OHe⁹⁺ at a bond length of 0.8: bounding the mean distance from the nucleus of charge 2 from both sides by a moment bootstrap

An electron moves around two fixed nuclei on the z axis: A, of charge 8, at z = −0.4, and B, of charge 2, at z = 0.4. Its distances are a from A and b from B. E is the ground-state energy. In atomic units, without the constant Coulomb energy between A and B,
  H = −∇²/2 + V, with V = −8/a − 2/b.
Take it as known from a trial state that E ≤ −34.506. The trial state's other means are not bounds, however. The task is to bound the mean distance from the nucleus of charge 2 in the exact state, without a basis set.

Use the prolate spheroidal coordinates λ = 5(a + b)/4 and μ = 5(a − b)/4, and let p = λ² − μ², so that λ ≥ 1, −1 ≤ μ ≤ 1 and V = 15μ/p − 25λ/p. The lowest state is unique and has no nodes, so it is a function of λ and μ. With Δ = ∇²,
  |∇λ|² = 25(λ² − 1)/(4p), |∇μ|² = 25(1 − μ²)/(4p), ∇λ·∇μ = 0, Δλ = 25λ/(2p), Δμ = −25μ/(2p).
The quantity to bound is the mean of O = 2λ/5 − 2μ/5. In the trial state, which comes from a large variational calculation, this mean is about 0.816 (computed).

Let ψ be the lowest state, ⟨X⟩ the mean of X with weight |ψ|², and g = ∇ ln ψ. For any function f, ⟨f(H − E)⟩ = 0, which after integrating by parts reads
  ⟨f|g|²/2 + f(V − E) − Δf/4⟩ = 0.
For any vector field Y, integrating by parts gives
  ⟨Y·g + div Y/2⟩ = 0,
where div(h∇v) = ∇h·∇v + hΔv. Here Y and ∇f must stay bounded near the charges, have no jumps, and grow at most like a power, so that no boundary term is left. The bootstrap keeps a few of these identities, forgets that they come from a wave function, and allows any probability distribution of the configuration and of g that satisfies them. The bound is the most extreme mean of any allowed distribution. An identity that this distribution already satisfies can't improve it alone. One that it violates may not either, if other distributions tie with it. To prove a bound, add the identities with multipliers, so that f and Y become sums. Completing the square in g gives
  ⟨f(V − E) − Δf/4 + div Y/2 − |Y|²/(2f)⟩ ≤ 0, provided that f ≥ 0.
As f ≥ 0, this stays true with E raised to −34.506. Call the function in these brackets U. Then if O + U ≥ C everywhere, ⟨O⟩ ≥ C, and if O − U ≤ C everywhere, ⟨O⟩ ≤ C. “Proved” means that this was verified rigorously for all configurations by Bernstein subdivision. Proved bounds are rounded outwards. Limits are for ε → 0⁺, and a vanishing probability can still add to a mean that is large there. The distributions are rounded, so they meet even the kept identities only to within about 3% of their terms.

Each round scans a list of 27 simple identities (26 for the upper bound) for single additions, taking each f with its matching Y. It also looks for groups, by adding all the identities up to some degree and, if they gain, dropping the least useful in turn. It sets aside additions that gain too little, are numerically doubtful, or would bring more than 6 new identities or 14 in all. Of the rest it keeps the one with the largest estimate of ln(old gap/new gap)/(n + 1), even if another has a better bound. Here n is the number of identities added, and the gap is to the trial state's mean of O. Any other additions shown are picked afterwards, and only if their bounds are worse and don't nearly tie. The tests on the distributions also come afterwards, and play no part in the choice.

First the lower bound. Start with (1) and (2):
  (1) f = 1: ⟨|g|²⟩/2 + 15⟨μ/p⟩ − 25⟨λ/p⟩ − E = 0.
  (2) Y = ∇λ: ⟨∇λ·g⟩ + 25⟨λ/p⟩/4 = 0.
With f = 0.0006 and Y = 0.004∇λ, ⟨O⟩ ≥ 0.06 is proved.

Round 1. Some of the candidate identities:
  (3) Y = μ∇λ: ⟨μ∇λ·g⟩ + 25⟨λμ/p⟩/4 = 0.
  (4) Y = ∇μ: ⟨∇μ·g⟩ − 25⟨μ/p⟩/4 = 0.
  (5) Y = μ∇μ: ⟨μ∇μ·g⟩ + 25⟨1/p⟩/8 − 75⟨μ²/p⟩/8 = 0.
Adding identities to those kept so far would give (computed):
  (3): ⟨O⟩ ≥ 0.24
  (4): no gain (meaning under about 1% of what is left to gain)
  (5): ⟨O⟩ ≥ 0.58
  (3) and (5): ⟨O⟩ ≥ 0.69
Keep (3) and (5). With f = 0.0235 and Y = (0.07 − 0.02μ)∇λ − 0.07μ∇μ, ⟨O⟩ ≥ 0.691 is proved.
The allowed distribution with the smallest ⟨O⟩ is about this one (computed), which no wave function has:
  probability 0.8 at λ = 1.145, μ = −0.87 (0.11 from A), with g = −3.72∇λ − 2.59∇μ
  probability 0.2 at λ = 1.22, μ = 0.6 (0.25 from B), with g = −2.47∇λ + 1.79∇μ

Round 2. Some of the candidate identities, tested on this distribution with E = −34.506:
  (6) Y = λμ∇μ: ⟨λμ∇μ·g⟩ + 25⟨λ/p⟩/8 − 75⟨λμ²/p⟩/8 = 0.
    Here the left side is 6.6 + 5.8 − 12.5 ≈ −0.1.
  (7) f = μ²: ⟨μ²|g|²⟩/2 − 25⟨1/p⟩/8 + 75⟨μ²/p⟩/8 − 25⟨λμ²/p⟩ + 15⟨μ³/p⟩ − E⟨μ²⟩ = 0.
    Here the left side is 21.3 − 5.1 + 10.8 − 33.2 − 13.7 + 23.4 ≈ 3.5.
  (8) Y = μ²∇λ: ⟨μ²∇λ·g⟩ + 25⟨λμ²/p⟩/4 = 0.
    Here the left side is −8.38 + 8.31 ≈ −0.07.
  (4) as above.
    Here the left side is −4.41 + 7.19 ≈ 2.78.
  (9) f = λ: ⟨λ|g|²⟩/2 − 25⟨λ/p⟩/8 − 25⟨λ²/p⟩ + 15⟨λμ/p⟩ − E⟨λ⟩ = 0.
    Here the left side is 34.1 − 5.8 − 53.9 − 19.6 + 40.0 ≈ −5.2.
  (10) Y = λ∇λ: ⟨λ∇λ·g⟩ + 75⟨λ²/p⟩/8 − 25⟨1/p⟩/8 = 0.
    Here the left side is −13.6 + 20.2 − 5.1 ≈ 1.5.
Adding identities to those kept so far would give (computed):
  (6): ⟨O⟩ ≥ 0.695
  (7) and (8): ⟨O⟩ ≥ 0.720
  (4): ⟨O⟩ ≥ 0.738
  (9) and (10): ⟨O⟩ ≥ 0.714
Keep (4). With f = 0.028 and Y = (0.078 − 0.025μ)∇λ + (0.04 − 0.046μ)∇μ, ⟨O⟩ ≥ 0.738 is proved.
The allowed distribution with the smallest ⟨O⟩ is about this one (computed), which no wave function has:
  probability 0.906 at λ = 1.151, μ = −0.85 (0.12 from A), with g = −3.54∇λ − 2.83∇μ
  probability 0.094 at λ = 1.29, μ = 0.954 (0.13 from B), with g = −1.93∇λ + 0.14∇μ

Round 3. Some of the candidate identities, tested on this distribution with E = −34.506:
  (8) as above.
    Here the left side is −8.72 + 8.73 ≈ 0.01.
  (7) as above.
    Here the left side is 22.2 − 5.1 + 11.3 − 34.9 − 12.2 + 25.5 ≈ 6.8.
  (9) as above.
    Here the left side is 35.3 − 5.9 − 55.0 − 19.8 + 40.2 ≈ −5.2.
  (10) as above.
    Here the left side is −13.7 + 20.6 − 5.1 ≈ 1.8.
Adding identities to those kept so far would give (computed):
  (8): no gain
  (7) and (8): ⟨O⟩ ≥ 0.762
  (9) and (10): ⟨O⟩ ≥ 0.756
Keep (7) and (8). With f = 0.0394 + 0.005μ² and Y = (0.123 − 0.026μ + 0.004μ²)∇λ + (0.08 − 0.051μ)∇μ, ⟨O⟩ ≥ 0.759 is proved.
The allowed distribution with the smallest ⟨O⟩ is about this one (computed), which no wave function has:
  probability 0.782 at λ = 1.158, μ = −0.72 (0.18 from A), with g = −3.42∇λ − 2.78∇μ
  probability 0.2 at λ = 1.156, μ = −1 (on the axis, 0.062 from A), with g = −3.45∇λ − 2.95∇μ
  probability 0.018 at λ = 1.24, μ = 1 (on the axis, 0.096 from B), with g = −2.27∇λ − 0.65∇μ

Round 4. Some of the candidate identities, tested on this distribution with E = −34.506:
  (9) as above.
    Here the left side is 35.5 − 5.7 − 53.0 − 21.6 + 40.0 ≈ −4.8.
  (10) as above.
    Here the left side is −13.3 + 19.9 − 4.9 ≈ 1.7.
  (11) f = λμ: ⟨λμ|g|²⟩/2 + 15⟨λμ²/p⟩ − 25⟨λ²μ/p⟩ − E⟨λμ⟩ = 0.
    Here the left side is −27.3 + 19.5 + 41.5 − 29.7 ≈ 4.0.
  (12) Y = λμ∇λ: ⟨λμ∇λ·g⟩ + 75⟨λ²μ/p⟩/8 − 25⟨μ/p⟩/8 = 0.
    Here the left side is 10.4 − 15.6 + 3.9 ≈ −1.3.
Adding identities to those kept so far would give (computed):
  (9) and (10): ⟨O⟩ ≥ 0.785
  (11) and (12): no gain
Keep (9) and (10). Leaving one of them out would give, for example (computed):
  (9) alone: no gain
With f = 0.03417 + 0.0076λ + 0.005μ² and Y = (0.1014 + 0.04λ − 0.021μ − 0.004μ²)∇λ + (0.09 − 0.051μ)∇μ, ⟨O⟩ ≥ 0.784 is proved.

Now the upper bound. Start with (1) and (2).
No bound is found with these alone, so the search first adds (5) and (9).
With f = 0.0116λ − 0.004 and Y = 0.03∇λ − 0.04μ∇μ, ⟨O⟩ ≤ 0.934 is proved.
The allowed distribution with the largest ⟨O⟩ is about this one (computed), which no wave function has:
  probability 0.56 at λ = 1.105, μ = −0.86 (0.098 from A), with g = −3.4∇λ − 3.9∇μ
  probability 0.44 at λ = 1.55, μ = −1 (on the axis, 0.22 from A), with g = −2.15∇λ − 2.86∇μ
  probability 0.1ε at λ = 1/ε + 1, μ = 0 (far away, in the midplane), with g = 0

Round 1. Some of the candidate identities, tested on this distribution with E = −34.506:
  (7) as above.
    Here the left side is 23.9 − 4.6 + 11.0 − 35.9 − 15.8 + 29.5 ≈ 8.1.
  (8) as above.
    Here the left side is −9.95 + 8.98 ≈ −0.97.
  (13) f = μ: ⟨μ|g|²⟩/2 + 25⟨μ/p⟩/8 − 25⟨λμ/p⟩ + 15⟨μ²/p⟩ − E⟨μ⟩ = 0.
    Here the left side is −26.7 − 4.1 + 39.8 + 17.6 − 31.8 ≈ −5.2.
  (3) as above.
    Here the left side is 10.6 − 9.9 ≈ 0.7.
  (14) Y = λ∇μ: ⟨λ∇μ·g⟩ − 25⟨λμ/p⟩/4 = 0.
    Here the left side is −8.16 + 9.95 ≈ 1.79.
  (10) as above.
    Here the left side is −15.2 + 20.4 − 4.6 ≈ 0.6.
  (4) as above.
    Here the left side is −7.38 + 8.21 ≈ 0.83.
Adding identities to those kept so far would give (computed):
  (7) and (8): ⟨O⟩ ≤ 0.874
  (3) and (13): ⟨O⟩ ≤ 0.916
  (14): ⟨O⟩ ≤ 0.900
  (10), (13) and (14): ⟨O⟩ ≤ 0.849
  (4): ⟨O⟩ ≤ 0.907
Keep (10), (13) and (14). Leaving one of them out would give, for example (computed):
  (13) and (14) alone: ⟨O⟩ ≤ 0.878
  (10) and (13) alone: ⟨O⟩ ≤ 0.908
With f = −0.0075 + 0.0211λ − 0.005μ and Y = (0.017 + 0.047λ)∇λ + (0.05λ − 0.017μ)∇μ, ⟨O⟩ ≤ 0.851 is proved.
The allowed distribution with the largest ⟨O⟩ is about this one (computed), which no wave function has:
  probability 0.96 at λ = 1.154, μ = −0.87 (0.11 from A), with g = −3.36∇λ − 3.42∇μ
  probability 0.022 at λ = 1.096, μ = 1 (on the axis, 0.038 from B), with g = −6.45∇λ − 3.56∇μ
  probability 0.018 at λ = 2, μ = −1 (on the axis, 0.40 from A), with g = −2.8∇λ − 2.95∇μ
  probability 0.12ε at λ = 1/ε + 1, μ = 0 (far away, in the midplane), with g = −2.23∇λ − 2.37∇μ

Round 2. Some of the candidate identities, tested on this distribution with E = −34.506:
  (4) as above.
    Here the left side is −8.68 + 8.44 ≈ −0.24.
  (3) as above.
    Here the left side is 9.55 − 9.81 ≈ −0.26.
  (15) Y = λμ²∇μ: ⟨λμ²∇μ·g⟩ + 25⟨λμ/p⟩/4 − 25⟨λμ³/p⟩/2 = 0.
    Here the left side is −7.6 − 9.8 + 14.5 ≈ −2.9.
Adding identities to those kept so far would give (computed):
  (4): ⟨O⟩ ≤ 0.848
  (3): ⟨O⟩ ≤ 0.843
  (15): ⟨O⟩ ≤ 0.828
Keep (15). With f = −0.00307 + 0.02707λ − 0.0055μ and Y = (0.0329 + 0.068λ)∇λ + (0.085λ − 0.024μ − 0.01λμ²)∇μ, ⟨O⟩ ≤ 0.8279 is proved.
The allowed distribution with the largest ⟨O⟩ is about this one (computed), which no wave function has:
  probability 0.641 at λ = 1.138, μ = −0.76 (0.15 from A), with g = −3.46∇λ − 3.4∇μ
  probability 0.26 at λ = 1.167, μ = −1 (on the axis, 0.067 from A), with g = −3.3∇λ − 3.28∇μ
  probability 0.093 at λ = 1.317, μ = −0.63 (0.27 from A), with g = −3.4∇λ − 3.38∇μ
  probability 0.006 at λ = 1.16, μ = 1 (on the axis, 0.064 from B), with g = −4.9∇λ − 2.76∇μ
  probability 0.11ε at λ = 1/ε + 1, μ = 0 (far away, in the midplane), with g = −2.51∇λ − 3.14∇μ

Round 3. Some of the candidate identities, tested on this distribution with E = −34.506:
  (4) as above.
    Here the left side is −8.91 + 8.90 ≈ −0.01.
  (3) as above.
    Here the left side is 10.2 − 10.3 ≈ −0.1.
  (12) as above.
    Here the left side is 11.9 − 17.9 + 4.4 ≈ −1.6.
Adding identities to those kept so far would give (computed):
  (4): no gain
  (3): ⟨O⟩ ≤ 0.8240
  (12): no gain
Keep (3). With f = −0.00073 + 0.03144λ − 0.023μ and Y = (0.0382 + 0.083λ − 0.06μ)∇λ + (0.1λ − 0.075μ − 0.008λμ²)∇μ, ⟨O⟩ ≤ 0.8244 is proved.
The allowed distribution with the largest ⟨O⟩ is about this one (computed), which no wave function has:
  probability 0.747 at λ = 1.159, μ = −0.73 (0.17 from A), with g = −3.39∇λ − 3.16∇μ
  probability 0.25 at λ = 1.163, μ = −1 (on the axis, 0.065 from A), with g = −3.31∇λ − 3.09∇μ
  probability 0.003 at λ = 1.08, μ = 1 (on the axis, 0.032 from B), with g = −6.63∇λ − 2.38∇μ
  probability 0.11ε at λ = 1/ε + 1, μ = 0 (far away, in the midplane), with g = −2.64∇λ − 3.18∇μ

Round 4. Some of the candidate identities, tested on this distribution with E = −34.506:
  (16) f = λ²: ⟨λ²|g|²⟩/2 + 25⟨1/p⟩/8 − 75⟨λ²/p⟩/8 − 25⟨λ³/p⟩ + 15⟨λ²μ/p⟩ − E⟨λ²⟩ = 0.
    Here the left side tends to +∞.
  (17) Y = λ²∇λ: ⟨λ²∇λ·g⟩ + 25⟨λ³/p⟩/2 − 25⟨λ/p⟩/4 = 0.
    Here the left side tends to −∞.
  (18) f = μ³: ⟨μ³|g|²⟩/2 − 75⟨μ/p⟩/8 + 75⟨μ³/p⟩/4 − 25⟨λμ³/p⟩ + 15⟨μ⁴/p⟩ − E⟨μ³⟩ = 0.
    Here the left side is −17.8 + 12.8 − 19.7 + 30.5 + 14.8 − 18.6 ≈ 2.0.
  (19) Y = μ³∇λ: ⟨μ³∇λ·g⟩ + 25⟨λμ³/p⟩/4 = 0.
    Here the left side is 7.66 − 7.63 ≈ 0.03.
  (4) as above.
    Here the left side is −8.50 + 8.52 ≈ 0.02.
  (8) as above.
    Here the left side is −8.87 + 8.83 ≈ −0.04.
Adding identities to those kept so far would give (computed):
  (16) and (17): ⟨O⟩ ≤ 0.8215
  (18) and (19): ⟨O⟩ ≤ 0.8213
  (4): ⟨O⟩ ≤ 0.8237
  (8): no gain
Keep (18) and (19). Leaving one of them out would give, for example (computed):
  (18) alone: ⟨O⟩ ≤ 0.8226
  (19) alone: no gain
With f = −0.00251 + 0.03203λ − 0.024μ + 0.0016μ³ and Y = (0.0292 + 0.085λ − 0.07μ + 0.009μ³)∇λ + (0.1λ − 0.074μ − 0.01λμ²)∇μ, ⟨O⟩ ≤ 0.8216 is proved.

Together, 0.784 ≤ ⟨O⟩ ≤ 0.8216.